Three-index inequalities that P, Q and G leave violated

Example 1: MgN at 4.60 Å (quartet), in 6-31G*

MgN, with its nuclei 4.60 Å apart along z. We keep 7 electrons in 26 localized ROHF/6-31G* orbitals of the quartet, and freeze 12 core electrons. Filled in Hartree–Fock: 1 = s(Mg), 2 = s(N). Half filled: 3 = pz(N), 4 = px(N), 5 = py(N). Empty: 6 = px(Mg), 7 = py(Mg), 8 = pz(Mg). Outer (empty, and beyond the valence shells): 9–17 = s, px, py, pz, dxy, dyz, dz², dxz, dx²−y² on Mg; 18–26 = s, px, py, pz, dxy, dyz, dz², dxz, dx²−y² on N.

H is the Hamiltonian in these orbitals, defined by its integrals rounded to doubles, and E₀ is its lowest quartet energy, in this finite basis and not the continuum. Energies are in millihartree, measured from the Hartree–Fock energy, rounded to −253.97718 hartree. Hartree–Fock means the solution that our iterations reach, which need not be the lowest. Bounds are proved, rounding errors included, and other numbers are only computed. The bounds are rounded outwards, and the windows between them come from the printed numbers. A solve can stop short of its optimum, usually by under 0.1 millihartree, so two solves of the same program can differ slightly. Where a solve falls just short of another with the same or fewer conditions, we may give the higher bound for both.

A lower bound L comes from a semidefinite program that writes H − L as a sum of squares, plus terms that vanish at this electron number and spin. The P, Q and G conditions supply the squares O†O in which O is a sum of terms a_p a_q (P), of terms a†_p a†_q (Q), or of terms a†_p a_q and a constant (G). The T2′ condition supplies (C + u)†(C + u) + (C + v)(C + v)†, whose three-body parts cancel. Here C is a sum of cubic terms a†_p a_q a_r, and u and v are sums of single annihilators. The T1 condition supplies C†C + CC† with C a sum of terms a_p a_q a_r. We take the state with S_z = S, and call cubic terms doublet or quartet as they change S_z by ½ or 3/2. The quartet part of T2′ has no u or v, so it is plain T2. The dual program minimizes the energy over one- and two-electron density matrices that give the vanishing terms a zero mean and no allowed square a negative one. No real state need have these relaxed density matrices. A square's mean is a quadratic form in its coefficients, so each condition says that this form's matrix has no negative eigenvalue. To write it, we normal-order the terms with respect to Hartree–Fock, and count distinct products of spin-orbital operators as orthonormal.

An upper bound comes from a trial state, for which we try two or more choices of orbitals and starting point, suggested by a rough solve with the whole T2′ doublet, and keep the most promising. Apart from the bound, we compute the state's second-order perturbation correction, from a random sample of its terms if there are too many to sum.

A selected-CI trial state of about 33,000 determinants in localized orbitals gives E₀ ≤ −123.64, and second-order perturbation theory would lower its energy by 0.01. P, Q and G give E₀ ≥ −133.48, so the window between the bounds is 9.84 wide.

We show by hand that no state has the relaxed density matrices of P, Q and G. Any C that is cubic in creators and annihilators has {C†, C} = C†C + CC† ≥ 0, and this anticommutator is at most a two-electron operator. To find short C that violate it, we take the terms that weigh most in the lowest eigenvectors of the T1 and T2 matrices, up to 900 for each spin and symmetry, and run a beam search over sums of up to four of them. Here are a few, picked for both violation and variety, with their coefficients rounded to integers. Spin orbitals are written as an orbital's number and a spin, n is a†a, and means are in thousandths. Everything is real, so ⟨{B†, A}⟩ = ⟨{A†, B}⟩.

Inequality 1 is of type T2, on 1 = s(Mg), 4 = px(N) and 19 = outer px(N).
Let C = a†1↓ a19↑ a4↑.
{C†, C} = n1↓ + n4↑ n19↑ − n1↓ n4↑ − n1↓ n19↑
operator | trial state | relaxed
n1↓ | 929.49 | 893.15
n4↑ n19↑ | 0.54 | 0.55
n1↓ n4↑ | 919.01 | 892.85
n1↓ n19↑ | 4.68 | 2.11
At the relaxed density matrices:
⟨{C†, C}⟩ = 893.15 + 0.55 − 892.85 − 2.11 = −1.26
That is negative, where the trial state gives 6.34. Imposing T2′ on this triple of orbitals, with every choice of spins and any u and v, raises the lower bound by less than 0.01.

Inequality 2 is of type T2, on 1 = s(Mg), 2 = s(N) and 22 = outer dxy(N).
Let C = a†1↓ a2↓ a22↑.
{C†, C} = n1↓ − n1↓ n22↑ + n2↓ n22↑ − n1↓ n2↓
operator | trial state | relaxed
n1↓ | 929.49 | 893.15
n1↓ n22↑ | 3.63 | 3.03
n2↓ n22↑ | 0.82 | 0.62
n1↓ n2↓ | 907.16 | 891.48
At the relaxed density matrices:
⟨{C†, C}⟩ = 893.15 − 3.03 + 0.62 − 891.48 = −0.74
That is negative, where the trial state gives 19.52. Imposing T2′ on this triple of orbitals, with every choice of spins and any u and v, raises the lower bound by less than 0.01.

Inequality 3 is of type T2, on 1 = s(Mg), 4 = px(N), 5 = py(N), 22 = outer dxy(N) and 26 = outer dx²−y²(N).
Let A = a†1↓ a22↑ a4↑ and B = a†1↓ a26↑ a5↑.
{A†, A} = n1↓ + n4↑ n22↑ − n1↓ n4↑ − n1↓ n22↑
{B†, B} = n1↓ + n5↑ n26↑ − n1↓ n5↑ − n1↓ n26↑
{A†, B} = a†4↑ a†22↑ a26↑ a5↑
operator | trial state | relaxed
n1↓ | 929.5 | 893.1
n4↑ n22↑ | 1.8 | 1.7
n1↓ n4↑ | 919.0 | 892.8
n1↓ n22↑ | 3.6 | 3.0
a†4↑ a†22↑ a26↑ a5↑ | −1.6 | −1.7
n5↑ n26↑ | 1.8 | 1.7
n1↓ n5↑ | 919.0 | 892.8
n1↓ n26↑ | 3.6 | 3.0
At the relaxed density matrices:
⟨{A†, A}⟩ = 893.1 + 1.7 − 892.8 − 3.0 = −1.0
⟨{B†, B}⟩ = 893.1 + 1.7 − 892.8 − 3.0 = −1.0
⟨{A†, B}⟩ = −1.7
Take C = A + B. Then ⟨{C†, C}⟩ = −1.0 − 1.0 − 2·1.7 = −5.4.
That is negative, where the trial state gives 14.2. Imposing T2′ on these triples of orbitals, with every choice of spins and any u and v, raises the lower bound by 0.04.

Inequality 4 is of type T2, on 1 = s(Mg), 3 = pz(N), 4 = px(N), 24 = outer dz²(N) and 25 = outer dxz(N).
Let A = a†1↓ a25↑ a3↑ and B = a†1↓ a24↑ a4↑.
{A†, A} = n1↓ + n3↑ n25↑ − n1↓ n3↑ − n1↓ n25↑
{B†, B} = n1↓ + n4↑ n24↑ − n1↓ n4↑ − n1↓ n24↑
{A†, B} = a†3↑ a†25↑ a24↑ a4↑
operator | trial state | relaxed
n1↓ | 929.5 | 893.1
n3↑ n25↑ | 1.8 | 1.6
n1↓ n3↑ | 919.0 | 892.5
n1↓ n25↑ | 3.6 | 2.9
a†3↑ a†25↑ a24↑ a4↑ | −1.9 | −2.0
n4↑ n24↑ | 3.0 | 3.1
n1↓ n4↑ | 919.0 | 892.8
n1↓ n24↑ | 3.6 | 2.7
At the relaxed density matrices:
⟨{A†, A}⟩ = 893.1 + 1.6 − 892.5 − 2.9 = −0.7
⟨{B†, B}⟩ = 893.1 + 3.1 − 892.8 − 2.7 = 0.7
⟨{A†, B}⟩ = −2.0
Take C = A + B. Then ⟨{C†, C}⟩ = −0.7 + 0.7 − 2·2.0 = −4.0.
That is negative, where the trial state gives 14.8. Imposing T2′ on these triples of orbitals, with every choice of spins and any u and v, raises the lower bound by 0.02.

Inequality 5 is of type T2, on 1 = s(Mg), 2 = s(N), 5 = py(N) and 26 = outer dx²−y²(N).
Let A = a†1↓ a2↓ a26↑ and B = a†1↓ a5↓ a5↑.
{A†, A} = n1↓ − n1↓ n26↑ + n2↓ n26↑ − n1↓ n2↓
{B†, B} = n1↓ − n1↓ n5↑ + n5↑ n5↓ − n1↓ n5↓
{A†, B} = a†26↑ a†2↓ a5↓ a5↑
operator | trial state | relaxed
n1↓ | 929.49 | 893.15
n1↓ n26↑ | 3.63 | 3.02
n2↓ n26↑ | 0.82 | 0.62
n1↓ n2↓ | 907.16 | 891.48
a†26↑ a†2↓ a5↓ a5↑ | −1.35 | −1.60
n1↓ n5↑ | 919.01 | 892.85
n5↑ n5↓ | 3.17 | 6.22
n1↓ n5↓ | 4.99 | 0.04
At the relaxed density matrices:
⟨{A†, A}⟩ = 893.15 − 3.02 + 0.62 − 891.48 = −0.73
⟨{B†, B}⟩ = 893.15 − 892.85 + 6.22 − 0.04 = 6.48
⟨{A†, B}⟩ = −1.60
Take C = 3A + B. Then ⟨{C†, C}⟩ = −9·0.73 + 6.48 − 6·1.60 = −9.69.
That is negative, where the trial state gives 176.24. Imposing T2′ on these triples of orbitals, with every choice of spins and any u and v, raises the lower bound by less than 0.01.

Inequality 6 is of type T1, on 3 = pz(N), 4 = px(N), 5 = py(N) and 20 = outer py(N).
Let A = a20↑ a5↑ a5↓, B = a20↑ a4↑ a4↓ and D = a20↑ a3↑ a3↓.
{A†, A} = 1 − n5↑ − n20↑ − n5↓ + n5↑ n20↑ + n5↑ n5↓ + n5↓ n20↑
{B†, B} = 1 − n4↑ − n20↑ − n4↓ + n4↑ n20↑ + n4↑ n4↓ + n4↓ n20↑
{D†, D} = 1 − n3↑ − n20↑ − n3↓ + n3↑ n20↑ + n3↑ n3↓ + n3↓ n20↑
{A†, B} = a†5↑ a†5↓ a4↓ a4↑
{A†, D} = a†5↑ a†5↓ a3↓ a3↑
{B†, D} = a†4↑ a†4↓ a3↓ a3↑
operator | trial state | relaxed
n5↑ | 988.7 | 985.5
n20↑ | 5.0 | 6.1
n5↓ | 5.4 | 14.4
n5↑ n20↑ | 0.5 | 0.6
n5↑ n5↓ | 3.2 | 6.2
n5↓ n20↑ | 0.4 | 1.0
a†5↑ a†5↓ a4↓ a4↑ | −1.4 | −2.9
a†5↑ a†5↓ a3↓ a3↑ | −1.4 | −2.8
n4↑ | 988.7 | 985.5
n4↓ | 5.4 | 14.4
n4↑ n20↑ | 3.6 | 4.3
n4↑ n4↓ | 3.2 | 6.2
n4↓ n20↑ | 0.0 | 0.7
a†4↑ a†4↓ a3↓ a3↑ | −1.4 | −2.8
n3↑ | 988.6 | 985.3
n3↓ | 5.5 | 15.2
n3↑ n20↑ | 3.6 | 4.2
n3↑ n3↓ | 3.3 | 6.9
n3↓ n20↑ | 0.0 | 1.0
At the relaxed density matrices:
⟨{A†, A}⟩ = 1000 − 985.5 − 6.1 − 14.4 + 0.6 + 6.2 + 1.0 = 1.8
⟨{B†, B}⟩ = 1000 − 985.5 − 6.1 − 14.4 + 4.3 + 6.2 + 0.7 = 5.2
⟨{D†, D}⟩ = 1000 − 985.3 − 6.1 − 15.2 + 4.2 + 6.9 + 1.0 = 5.5
⟨{A†, B}⟩ = −2.9
⟨{A†, D}⟩ = −2.8
⟨{B†, D}⟩ = −2.8
Take C = 2A + B + D. Then ⟨{C†, C}⟩ = 4·1.8 + 5.2 + 5.5 − 4·2.9 − 4·2.8 − 2·2.8 = −10.5.
That is negative, where the trial state gives 21.5. Imposing T1 on these triples of orbitals, with every choice of spins, raises the lower bound by 0.08.

Inequality 7 is of type T1, on 2 = s(N), 3 = pz(N), 4 = px(N), 5 = py(N), 18 = outer s(N) and 19 = outer px(N).
Let A = a19↑ a4↑ a4↓, B = a19↑ a5↑ a5↓, D = a19↑ a3↑ a3↓ and F = a19↑ a2↑ a18↓.
{A†, A} = 1 − n4↑ − n19↑ − n4↓ + n4↑ n19↑ + n4↑ n4↓ + n4↓ n19↑
{B†, B} = 1 − n5↑ − n19↑ − n5↓ + n5↑ n19↑ + n5↑ n5↓ + n5↓ n19↑
{D†, D} = 1 − n3↑ − n19↑ − n3↓ + n3↑ n19↑ + n3↑ n3↓ + n3↓ n19↑
{F†, F} = 1 − n2↑ − n19↑ − n18↓ + n2↑ n19↑ + n2↑ n18↓ + n18↓ n19↑
{A†, B} = a†4↑ a†4↓ a5↓ a5↑
{A†, D} = a†4↑ a†4↓ a3↓ a3↑
{A†, F} = a†4↑ a†4↓ a18↓ a2↑
{B†, D} = a†5↑ a†5↓ a3↓ a3↑
{B†, F} = a†5↑ a†5↓ a18↓ a2↑
{D†, F} = a†3↑ a†3↓ a18↓ a2↑
operator | trial state | relaxed
n4↑ | 988.7 | 985.5
n19↑ | 5.0 | 6.1
n4↓ | 5.4 | 14.4
n4↑ n19↑ | 0.5 | 0.6
n4↑ n4↓ | 3.2 | 6.2
n4↓ n19↑ | 0.4 | 1.0
a†4↑ a†4↓ a5↓ a5↑ | −1.4 | −2.9
a†4↑ a†4↓ a3↓ a3↑ | −1.4 | −2.8
a†4↑ a†4↓ a18↓ a2↑ | 0.6 | 0.9
n5↑ | 988.7 | 985.5
n5↓ | 5.4 | 14.4
n5↑ n19↑ | 3.6 | 4.3
n5↑ n5↓ | 3.2 | 6.2
n5↓ n19↑ | 0.0 | 0.7
a†5↑ a†5↓ a3↓ a3↑ | −1.4 | −2.8
a†5↑ a†5↓ a18↓ a2↑ | 0.6 | 0.9
n3↑ | 988.6 | 985.3
n3↓ | 5.5 | 15.2
n3↑ n19↑ | 3.6 | 4.2
n3↑ n3↓ | 3.3 | 6.9
n3↓ n19↑ | 0.0 | 1.0
a†3↑ a†3↓ a18↓ a2↑ | 0.7 | 1.0
n2↑ | 994.5 | 992.4
n18↓ | 5.1 | 5.7
n2↑ n19↑ | 4.0 | 4.4
n2↑ n18↓ | 4.2 | 4.3
n18↓ n19↑ | 1.2 | 1.4
At the relaxed density matrices:
⟨{A†, A}⟩ = 1000 − 985.5 − 6.1 − 14.4 + 0.6 + 6.2 + 1.0 = 1.8
⟨{B†, B}⟩ = 1000 − 985.5 − 6.1 − 14.4 + 4.3 + 6.2 + 0.7 = 5.2
⟨{D†, D}⟩ = 1000 − 985.3 − 6.1 − 15.2 + 4.2 + 6.9 + 1.0 = 5.5
⟨{F†, F}⟩ = 1000 − 992.4 − 6.1 − 5.7 + 4.4 + 4.3 + 1.4 = 5.9
⟨{A†, B}⟩ = −2.9
⟨{A†, D}⟩ = −2.8
⟨{A†, F}⟩ = 0.9
⟨{B†, D}⟩ = −2.8
⟨{B†, F}⟩ = 0.9
⟨{D†, F}⟩ = 1.0
Take C = 3A + 2B + 2D − F. Then ⟨{C†, C}⟩ = 9·1.8 + 4·5.2 + 4·5.5 + 5.9 − 12·2.9 − 12·2.8 − 6·0.9 − 8·2.8 − 4·0.9 − 4·1.0 = −38.9.
That is negative, where the trial state gives 58.2. Imposing T1 on these triples of orbitals, with every choice of spins, raises the lower bound by 0.13.

Now we try longer operators. For each condition below we find the lowest eigenvector of its whole matrix at the relaxed density matrices of P, Q and G. We rank its cubic terms by their squared coefficient times their diagonal element's height above that eigenvalue. We take the highest, with every choice of spins on the same orbitals, and impose the condition on those alone, with any u and v for T2′. The eigenvalues are those of that smaller matrix, in thousandths. A negative eigenvalue is a violation, and any above −0.05 is shown as 0.

T1 doublet:
cubic terms | lowest eigenvalue | fifth | E₀ ≥ | gain
24 | −4.9 | 0 | −133.25 | 0.23
70 | −6.4 | 0 | −133.06 | 0.42
320 | −6.6 | 0 | −133.03 | 0.45
970 | −6.6 | −1.1 | −133.03 | 0.45
2932 | −6.6 | −1.8 | −132.71 | 0.77
8640 | −6.6 | −4.5 | −132.58 | 0.90
16900 (all) | −6.6 | −4.6 | −132.32 | 1.16

T1 quartet:
cubic terms | lowest eigenvalue | fifth | E₀ ≥ | gain
20 | −0.6 | 0 | −133.48 | 0.00
60 | −0.7 | 0 | −133.48 | 0.00
200 | −0.8 | 0 | −133.48 | 0.00
600 | −0.8 | 0 | −133.48 | 0.00
2000 | −0.8 | −0.3 | −133.48 | 0.00
5200 (all) | −0.8 | −0.4 | −133.48 | 0.00

T2′ doublet:
cubic terms | lowest eigenvalue | fifth | E₀ ≥ | gain
60 | 0 | 0 | −133.48 | 0.00
138 | −11.4 | 0 | −131.53 | 1.95
440 | −15.1 | −1.2 | −129.96 | 3.52
1272 | −15.7 | −2.5 | −128.66 | 4.82
3462 | −15.8 | −4.2 | −126.09 | 7.39
8290 | −15.8 | −6.3 | −124.39 | 9.09
52052 (all) | −15.8 | −6.3 | −123.75 | 9.73

Example 2: NF⁺ at 2.90 Å (doublet), in 6-31G*

The definitions and methods carry over from above, with every symbol now referring to this example.

NF⁺, with its nuclei 2.90 Å apart along z. We keep 11 electrons in 26 localized ROHF/6-31G* orbitals of the doublet, and freeze 4 core electrons. Filled in Hartree–Fock: 1 = s(N), 2 = σ(N–F), 3 = s(F), 4 = py(F), 5 = px(F). Half filled: 6 = px(N). Empty: 7 = py(N), 8 = σ*(N–F). Outer (empty, and beyond the valence shells): 9–17 = s, px, py, pz, dxy, dyz, dz², dxz, dx²−y² on N; 18–26 = s, px, py, pz, dxy, dyz, dz², dxz, dx²−y² on F.

H is the Hamiltonian in these orbitals, defined by its integrals rounded to doubles, and E₀ is its lowest doublet energy, in this finite basis and not the continuum. Energies are in millihartree, measured from the Hartree–Fock energy, rounded to −152.96388 hartree.

A selected-CI trial state of about 500,000 determinants in atom-centred orbitals gives E₀ ≤ −489.6, and second-order perturbation theory would lower its energy by 0.14. P, Q and G give E₀ ≥ −619.2, so the window between the bounds is 129.6 wide.

Inequality 1 is of type T1, on 4 = py(F) and 7 = py(N).
Let C = a7↓ a4↓ a7↑.
{C†, C} = 1 − n7↑ − n4↓ − n7↓ + n4↓ n7↑ + n7↑ n7↓ + n4↓ n7↓
operator | trial state | relaxed
n7↑ | 819.1 | 630.1
n4↓ | 662.5 | 825.2
n7↓ | 167.9 | 158.5
n4↓ n7↑ | 649.1 | 536.8
n7↑ n7↓ | 1.8 | 4.0
n4↓ n7↓ | 4.3 | 44.5
At the relaxed density matrices:
⟨{C†, C}⟩ = 1000 − 630.1 − 825.2 − 158.5 + 536.8 + 4.0 + 44.5 = −28.5
That is negative, where the trial state gives 5.7. Imposing T1 on this triple of orbitals, with every choice of spins, raises the lower bound by less than 0.01.

Inequality 2 is of type T1, on 5 = px(F) and 6 = px(N).
Let C = a6↓ a5↓ a6↑.
{C†, C} = 1 − n6↑ − n5↓ − n6↓ + n5↓ n6↑ + n6↑ n6↓ + n5↓ n6↓
operator | trial state | relaxed
n6↑ | 824.8 | 631.5
n5↓ | 988.2 | 825.2
n6↓ | 168.5 | 159.0
n5↓ n6↑ | 815.2 | 539.7
n6↑ n6↓ | 1.8 | 4.1
n5↓ n6↓ | 166.3 | 44.0
At the relaxed density matrices:
⟨{C†, C}⟩ = 1000 − 631.5 − 825.2 − 159.0 + 539.7 + 4.1 + 44.0 = −27.9
That is negative, where the trial state gives 1.8. Imposing T1 on this triple of orbitals, with every choice of spins, raises the lower bound by less than 0.01.

Inequality 3 is of type T2, on 5 = px(F), 6 = px(N) and 7 = py(N).
Let C = a†7↑ a6↓ a5↓.
{C†, C} = n7↑ − n5↓ n7↑ − n6↓ n7↑ + n5↓ n6↓
operator | trial state | relaxed
n7↑ | 819.1 | 630.1
n5↓ n7↑ | 809.6 | 601.5
n6↓ n7↑ | 164.0 | 80.6
n5↓ n6↓ | 166.3 | 44.0
At the relaxed density matrices:
⟨{C†, C}⟩ = 630.1 − 601.5 − 80.6 + 44.0 = −8.0
That is negative, where the trial state gives 11.8. Imposing T2′ on this triple of orbitals, with every choice of spins and any u and v, raises the lower bound by less than 0.01.

Inequality 4 is of type T1, on 2 = σ(N–F) and 8 = σ*(N–F).
Let A = a8↓ a2↓ a2↑ and B = a8↓ a2↓ a8↑.
{A†, A} = 1 − n2↑ − n2↓ − n8↓ + n2↑ n2↓ + n2↑ n8↓ + n2↓ n8↓
{B†, B} = 1 − n8↑ − n2↓ − n8↓ + n2↓ n8↑ + n8↑ n8↓ + n2↓ n8↓
{A†, B} = −a†2↑ a8↑ + n2↓ a†2↑ a8↑ + n8↓ a†2↑ a8↑
operator | trial state | relaxed
n2↑ | 429.2 | 705.3
n2↓ | 390.6 | 407.6
n8↓ | 619.3 | 608.2
n2↑ n2↓ | 165.8 | 297.7
n2↑ n8↓ | 275.8 | 382.7
n2↓ n8↓ | 23.0 | 31.7
a†2↑ a8↑ | −472.8 | −53.4
n2↓ a†2↑ a8↑ | −179.9 | −101.3
n8↓ a†2↑ a8↑ | −292.8 | 23.7
n8↑ | 581.9 | 657.1
n2↓ n8↑ | 237.9 | 210.6
n8↑ n8↓ | 356.4 | 448.2
At the relaxed density matrices:
⟨{A†, A}⟩ = 1000 − 705.3 − 407.6 − 608.2 + 297.7 + 382.7 + 31.7 = −9.0
⟨{B†, B}⟩ = 1000 − 657.1 − 407.6 − 608.2 + 210.6 + 448.2 + 31.7 = 17.6
⟨{A†, B}⟩ = 53.4 − 101.3 + 23.7 = −24.2
Take C = A + B. Then ⟨{C†, C}⟩ = −9.0 + 17.6 − 2·24.2 = −39.8.
That is negative, where the trial state gives 51.2. Imposing T1 on these triples of orbitals, with every choice of spins, raises the lower bound by less than 0.01.

Inequality 5 is of type T1, on 2 = σ(N–F), 8 = σ*(N–F), 12 = outer pz(N) and 21 = outer pz(F).
Let A = a21↑ a8↑ a2↑ and B = a21↑ a12↑ a8↑.
{A†, A} = 1 − n2↑ − n8↑ − n21↑ + n2↑ n8↑ + n2↑ n21↑ + n8↑ n21↑
{B†, B} = 1 − n8↑ − n12↑ − n21↑ + n8↑ n12↑ + n8↑ n21↑ + n12↑ n21↑
{A†, B} = a†2↑ a12↑ − n8↑ a†2↑ a12↑ − n21↑ a†2↑ a12↑
operator | trial state | relaxed
n2↑ | 429.19 | 705.30
n8↑ | 581.88 | 657.05
n21↑ | 6.70 | 7.53
n2↑ n8↑ | 23.00 | 364.98
n2↑ n21↑ | 0.35 | 1.36
n8↑ n21↑ | 0.32 | 1.41
a†2↑ a12↑ | −14.82 | −48.29
n8↑ a†2↑ a12↑ | −3.29 | −29.35
n21↑ a†2↑ a12↑ | −0.02 | −0.21
n12↑ | 1.39 | 6.61
n8↑ n12↑ | 0.62 | 2.93
n12↑ n21↑ | 0.01 | 0.13
At the relaxed density matrices:
⟨{A†, A}⟩ = 1000 − 705.30 − 657.05 − 7.53 + 364.98 + 1.36 + 1.41 = −2.13
⟨{B†, B}⟩ = 1000 − 657.05 − 6.61 − 7.53 + 2.93 + 1.41 + 0.13 = 333.28
⟨{A†, B}⟩ = −48.29 + 29.35 + 0.21 = −18.73
Take C = 15A + B. Then ⟨{C†, C}⟩ = −225·2.13 + 333.28 − 30·18.73 = −707.87.
That is negative, where the trial state gives 1393.18. Imposing T1 on these triples of orbitals, with every choice of spins, raises the lower bound by less than 0.01.

Inequality 6 is of type T2, on 2 = σ(N–F), 4 = py(F), 5 = px(F), 6 = px(N), 7 = py(N) and 8 = σ*(N–F).
Let A = a†6↑ a7↓ a4↓, B = a†6↑ a8↓ a2↓ and D = a†6↑ a6↓ a5↓.
{A†, A} = n6↑ − n4↓ n6↑ − n6↑ n7↓ + n4↓ n7↓
{B†, B} = n6↑ − n2↓ n6↑ − n6↑ n8↓ + n2↓ n8↓
{D†, D} = n6↑ − n5↓ n6↑ − n6↑ n6↓ + n5↓ n6↓
{A†, B} = a†4↓ a†7↓ a8↓ a2↓
{A†, D} = a†4↓ a†7↓ a6↓ a5↓
{B†, D} = a†2↓ a†8↓ a6↓ a5↓
operator | trial state | relaxed
n6↑ | 824.82 | 631.46
n4↓ n6↑ | 653.54 | 600.15
n6↑ n7↓ | 164.49 | 80.53
n4↓ n7↓ | 4.32 | 44.50
a†4↓ a†7↓ a8↓ a2↓ | 0.02 | 4.66
a†4↓ a†7↓ a6↓ a5↓ | 0.00 | −14.53
n2↓ n6↑ | 317.79 | 247.21
n6↑ n8↓ | 515.32 | 411.98
n2↓ n8↓ | 23.04 | 31.70
a†2↓ a†8↓ a6↓ a5↓ | −0.02 | 4.73
n5↓ n6↑ | 815.22 | 539.65
n6↑ n6↓ | 1.81 | 4.12
n5↓ n6↓ | 166.33 | 44.00
At the relaxed density matrices:
⟨{A†, A}⟩ = 631.46 − 600.15 − 80.53 + 44.50 = −4.72
⟨{B†, B}⟩ = 631.46 − 247.21 − 411.98 + 31.70 = 3.97
⟨{D†, D}⟩ = 631.46 − 539.65 − 4.12 + 44.00 = 131.69
⟨{A†, B}⟩ = 4.66
⟨{A†, D}⟩ = −14.53
⟨{B†, D}⟩ = 4.73
Take C = 5A − 2B + D. Then ⟨{C†, C}⟩ = −25·4.72 + 4·3.97 + 131.69 − 20·4.66 − 10·14.53 − 4·4.73 = −227.85.
That is negative, where the trial state gives 510.55. Imposing T2′ on these triples of orbitals, with every choice of spins and any u and v, raises the lower bound by less than 0.01.

Inequality 7 is of type T2, on 2 = σ(N–F), 3 = s(F), 6 = px(N) and 18 = outer s(F).
Let A = a†3↑ a6↑ a3↓, B = a†18↑ a6↑ a18↓, D = a†2↓ a6↓ a3↓ and F = a†2↑ a6↑ a3↓.
{A†, A} = n3↑ − n3↑ n6↑ − n3↑ n3↓ + n3↓ n6↑
{B†, B} = n18↑ − n6↑ n18↑ + n6↑ n18↓ − n18↑ n18↓
{D†, D} = n2↓ − n2↓ n3↓ − n2↓ n6↓ + n3↓ n6↓
{F†, F} = n2↑ − n2↑ n6↑ − n2↑ n3↓ + n3↓ n6↑
{A†, B} = −a†18↑ a†3↓ a18↓ a3↑
{A†, D} = a†6↑ a†2↓ a6↓ a3↑
{A†, F} = a†2↑ a3↑ − n6↑ a†2↑ a3↑ − n3↓ a†2↑ a3↑
{B†, D} = 0
{B†, F} = −a†2↑ a†18↓ a3↓ a18↑
{D†, F} = a†2↑ a†6↓ a2↓ a6↑
operator | trial state | relaxed
n3↑ | 991.86 | 991.29
n3↑ n6↑ | 817.56 | 627.16
n3↑ n3↓ | 986.63 | 989.95
n3↓ n6↑ | 820.03 | 625.02
a†18↑ a†3↓ a18↓ a3↑ | 2.41 | 1.51
a†6↑ a†2↓ a6↓ a3↑ | −0.33 | −0.93
a†2↑ a3↑ | 9.82 | 5.68
n6↑ a†2↑ a3↑ | 8.26 | 4.49
n3↓ a†2↑ a3↑ | 9.78 | 5.63
n18↑ | 4.53 | 5.52
n6↑ n18↑ | 3.82 | 3.48
n6↑ n18↓ | 3.46 | 3.47
n18↑ n18↓ | 0.84 | 2.50
a†2↑ a†18↓ a3↓ a18↑ | 0.04 | −0.01
n2↓ | 390.60 | 407.63
n2↓ n3↓ | 388.15 | 404.43
n2↓ n6↓ | 69.65 | 83.29
n3↓ n6↓ | 166.88 | 157.33
a†2↑ a†6↓ a2↓ a6↑ | −20.82 | −49.93
n2↑ | 429.19 | 705.30
n2↑ n6↑ | 357.99 | 420.40
n2↑ n3↓ | 427.24 | 701.18
At the relaxed density matrices:
⟨{A†, A}⟩ = 991.29 − 627.16 − 989.95 + 625.02 = −0.80
⟨{B†, B}⟩ = 5.52 − 3.48 + 3.47 − 2.50 = 3.01
⟨{D†, D}⟩ = 407.63 − 404.43 − 83.29 + 157.33 = 77.24
⟨{F†, F}⟩ = 705.30 − 420.40 − 701.18 + 625.02 = 208.74
⟨{A†, B}⟩ = −1.51
⟨{A†, D}⟩ = −0.93
⟨{A†, F}⟩ = 5.68 − 4.49 − 5.63 = −4.44
⟨{B†, F}⟩ = 0.01
⟨{D†, F}⟩ = −49.93
Take C = 20A + 7B + D + F. Then ⟨{C†, C}⟩ = −400·0.80 + 49·3.01 + 77.24 + 208.74 − 280·1.51 − 40·0.93 − 40·4.44 + 14·0.01 − 2·49.93 = −623.85.
That is negative, where the trial state gives 2747.84. Imposing T2′ on these triples of orbitals, with every choice of spins and any u and v, raises the lower bound by 0.01.

Now we try longer operators.

T1 doublet:
cubic terms | lowest eigenvalue | fifth | E₀ ≥ | gain
32 | −36.3 | −0.4 | −619.1 | 0.1
78 | −47.5 | −10.2 | −619.1 | 0.1
282 | −48.9 | −11.8 | −619.1 | 0.1
872 | −49.1 | −13.2 | −619.0 | 0.2
2526 | −49.1 | −14.2 | −617.7 | 1.5
16900 (all) | −49.1 | −27.2 | −614.2 | 5.0

T1 quartet:
cubic terms | lowest eigenvalue | fifth | E₀ ≥ | gain
20 | −3.4 | 0 | −619.2 | 0.0
60 | −4.8 | 0 | −619.1 | 0.1
200 | −5.2 | −1.2 | −619.1 | 0.1
600 | −5.4 | −1.8 | −619.1 | 0.1
5200 (all) | −5.4 | −3.2 | −619.1 | 0.1

T2′ doublet:
cubic terms | lowest eigenvalue | fifth | E₀ ≥ | gain
54 | −9.1 | 0 | −619.2 | 0.0
122 | −33.2 | −8.9 | −619.1 | 0.1
290 | −45.4 | −25.7 | −618.7 | 0.5
954 | −50.6 | −32.5 | −612.5 | 6.7
3094 | −52.6 | −34.2 | −599.7 | 19.5
8046 | −52.8 | −34.7 | −575.8 | 43.4
52052 (all) | −52.9 | −41.3 | −547.5 | 71.7